Lower bounds from smaller clusters, for charges (+3, +3, −2, −2, −2) of masses (5, 2, 1, 1, 1)

Five point charges move in continuous three-dimensional space, with H = Σ pᵢ²/2mᵢ + Σᵢ<ⱼ qᵢqⱼ/rᵢⱼ and ħ = 1. Particles 1 to 5 have charges +3, +3, −2, −2, −2 and masses 5, 2, 1, 1, 1. E is the bottom of the spectrum, at zero total momentum. No exclusion principle is imposed, as if identical particles were bosons or all had different internal states. Labels such as 13 name groups of particles. Bound E by splitting H.

Bounds are rounded outwards (lower ones down, upper ones up), with each ν in the sums over pairs rounded down. Gaps, and percentages of them, come from the printed numbers.

If H is split into pieces, E is at least the sum of their ground energies. An attraction −g/r with kinetic energy νk²/2, where the momentum k is conjugate to the separation, has the ground energy −g²/(2ν). An isolated pair has ν = 1/mᵢ + 1/mⱼ:
attracting pairs | g | ν | energy alone
13, 14, 15 | 6 | 1.2 | −15
23, 24, 25 | 6 | 1.5 | −12

Drop the repulsions (12, 34, 35, 45) and divide each particle's kinetic energy equally among its attractions. Rounded down, the pairs get ν₁₃ = ν₁₄ = ν₁₅ = 17/30; ν₂₃ = ν₂₄ = ν₂₅ = 2/3, so E ≥ −½[3 × 36/(17/30) + 3 × 36/(2/3)] ≥ −176.30. Better, particle 1 gives 1/3 to 13, 1/3 to 14 and 1/3 to 15; 2 gives 1/3 to 23, 1/3 to 24 and 1/3 to 25; 3 gives 0.55 to 13 and 0.45 to 23; 4 gives 0.55 to 14 and 0.45 to 24; 5 gives 0.55 to 15 and 0.45 to 25. Then ν₁₃ = ν₁₄ = ν₁₅ = ν₂₃ = ν₂₄ = ν₂₅ = 0.6166, and E ≥ −½[6 × 36/0.6166] ≥ −175.16.

At zero total momentum p₁ can be eliminated, and any combination Σcₙpₙ with cⱼ − cᵢ = 1 (and c₁ = 0) is conjugate to the separation of i and j. A semidefinite program picks
k₁₃ = 0.304p₂ + p₃ + 0.171p₄ + 0.171p₅, ν₁₃ = 0.822
k₁₄ = 0.304p₂ + 0.171p₃ + p₄ + 0.171p₅, ν₁₄ = 0.822
k₁₅ = 0.304p₂ + 0.171p₃ + 0.171p₄ + p₅, ν₁₅ = 0.822
k₂₃ = −0.418p₂ + 0.582p₃ − 0.111p₄ − 0.111p₅, ν₂₃ = 0.899
k₂₄ = −0.418p₂ − 0.111p₃ + 0.582p₄ − 0.111p₅, ν₂₄ = 0.899
k₂₅ = −0.418p₂ − 0.111p₃ − 0.111p₄ + 0.582p₅, ν₂₅ = 0.899
To three decimals, Σνk² is 0.699p₂² + 1.197p₃² + 1.197p₄² + 1.197p₅² + 0.4p₂·p₃ + 0.4p₂·p₄ + 0.4p₂·p₅ + 0.4p₃·p₄ + 0.4p₃·p₅ + 0.4p₄·p₅, and twice the kinetic energy is 0.7p₂² + 1.2p₃² + 1.2p₄² + 1.2p₅² + 0.4p₂·p₃ + 0.4p₂·p₄ + 0.4p₂·p₅ + 0.4p₃·p₄ + 0.4p₃·p₅ + 0.4p₄·p₅. Unrounded, the latter minus the former is positive semidefinite. So E ≥ −½[3 × 36/0.822 + 3 × 36/0.899] ≥ −125.77.

A triple can also keep part of a repulsion. Each takes a positive part of the kinetic form, which fixes its three ν (rounded here, with their shares of the isolated values; the rest of each is spent in triples that lack that pair). Its energy is at least inf (hφ)/φ for its Hamiltonian h and any φ > 0 (Barta). Here log φ is a polynomial of 255 terms in compactified distances, and Bernstein expansions verify the infimum. With optimized shares:
134 (and likewise 135, 145): potential −1.8/r₁₃ − 1.8/r₁₄ + 2/r₃₄, with ν₁₃ = 0.2935 (24%), ν₁₄ = 0.2935 (24%), ν₃₄ = 0.1261 (6.3%). Its pair 13 alone would have −5.520, and the triple is above −5.579.
234 (and likewise 235, 245): potential −1.68/r₂₃ − 1.68/r₂₄ + 2/r₃₄, with ν₂₃ = 0.3257 (22%), ν₂₄ = 0.3257 (22%), ν₃₄ = 0.0116 (0.58%). Its pair 23 alone would have −4.333, and the triple is above −4.362.
123 (and likewise 124, 125): potential −2.4/r₁₃ − 2.64/r₂₃ + 3/r₁₂, with ν₁₃ = 0.5008 (42%), ν₂₃ = 0.5845 (39%), ν₁₂ = 0.0062 (0.89%). Its pair 23 alone would have −5.962, and the triple is above −5.995.
So E ≥ −3 × 5.579 − 3 × 4.362 − 3 × 5.995 ≥ −47.81.

From above, 300 correlated Gaussians give E ≤ −35.53, in ball arithmetic. Relative to that energy:
pieces | E ≥ | gap | seconds
pairs, equal shares | −176.30 | 396% | –
pairs, tuned shares | −175.16 | 393% | –
pairs, mixed momenta | −125.77 | 254% | 0.02
triples | −47.81 | 35% | 66
Thus −47.81 ≤ E ≤ −35.53, from the row for triples. Triples close 86% of the gap that pairs leave.

The rest is uncertified. The triples' own trial energies add up to −47.44, so up to about 3.0% of their gap comes from bounding them, and the rest from the splitting. With the repulsions dropped, the best triples would give about −120. In the Gaussian state the repulsion is 19.7 (12) and 25.8 (34, 35, 45), or 50% of the pairs' gap of 90.24. Each triple's mean in that state exceeds its bound. The last column is the loss, relative to |E|, of the best splitting without that triple and its copies.
triple | mean | excess, over all copies | loss without it
134 (×3) | −4.228 | 4.053 | 35%
234 (×3) | −2.667 | 5.085 | 31%
123 (×3) | −4.949 | 3.138 | 80%

The relaxations' optimal ⟨1/r⟩, beside the Gaussian state's:
pairs | coupling | pairs' optimum | triples' optimum | Gaussians
12 | +9 | dropped | 1.7 | 2.19
13, 14, 15 | −6 | 7.30 | 3.6 | 3.50
23, 24, 25 | −6 | 6.67 | 3.1 | 2.98
34, 35, 45 | +4 | dropped | 0.97 | 2.15